Extinction rate of a population with splitting and pair reproduction

Each site of an infinite chain is empty (0) or holds a particle (1). Strings of adjacent sites change as follows:
1 → 0 at rate 1
010 → 101 at rate 0.25
110 → 111 and 011 → 111 at rate 0.25 each
Bound the gap α above the empty state: the supremum of the rates at which the mean particle number decays exponentially from every finite start.

Bounds are rounded outwards (lower ones down, upper ones up). Percentages come from the printed bounds.

Let [w] count the occurrences of a pattern w, with * for any site, and let a prime denote the expected rate of change. Empty sites can be eliminated, as in [10] = [1] − [11]. Then
[1]′ = −0.75[1] − 0.25[111]

Lower bounds. These equations need not close. It is enough to find a combination F, at least a multiple of the particle number, with F′ ≤ −γF in every finite configuration; then α ≥ γ.
- F = [1] has F′ = −0.75[1] − 0.25[111]. On the configurations 1, 11, 101, 111, 1001, 1011, 1101, 1111, −F′/F is 0.75, 0.75, 0.75, 0.83, 0.75, 0.75, 0.75, 0.88. In general −F′ − 0.75F = 0.25[111] ≥ 0, so α ≥ 0.75.

Upper bounds. Ending the process once its particles span more than 3 sites only speeds the decay. The shapes 1, 11, 101, 111 then have the generator G = [[−1.25,0,0.25,0], [2,−2.5,0,0.5], [2,0,−2.5,0], [0,2,1,−3.5]]. The vector f = (14, 27, 18, 28) has −Gf = (13, 25.5, 17, 26) ≤ 0.945f, so α ≤ 0.945. Widths 2, 4, 6, 9, 12 with f optimized give 1.25, 0.816, 0.7620, 0.75516, 0.754911 (the last in 4 s).

An F with F′ ≥ −γF likewise gives α ≤ γ. Linear programs over the patterns up to each length, verified in integers, give:
length | α ≥ | α ≤ | seconds
1 | 0.7500 | 1.00 | 0.2
2 | 0.7500 | 0.825 | 0.2
3 | 0.7535 | 0.767 | 0.2
4 | 0.754820 | 0.7586 | 0.2
5 | 0.754890 | 0.75588 | 0.3
6 | 0.754890 | 0.75519 | 0.6
8 | 0.754890 | 0.754940 | 9

So 0.754890 ≤ α ≤ 0.754911, a width of 0.0028% of the upper bound. Counts of single sites reach 99% of the upper bound.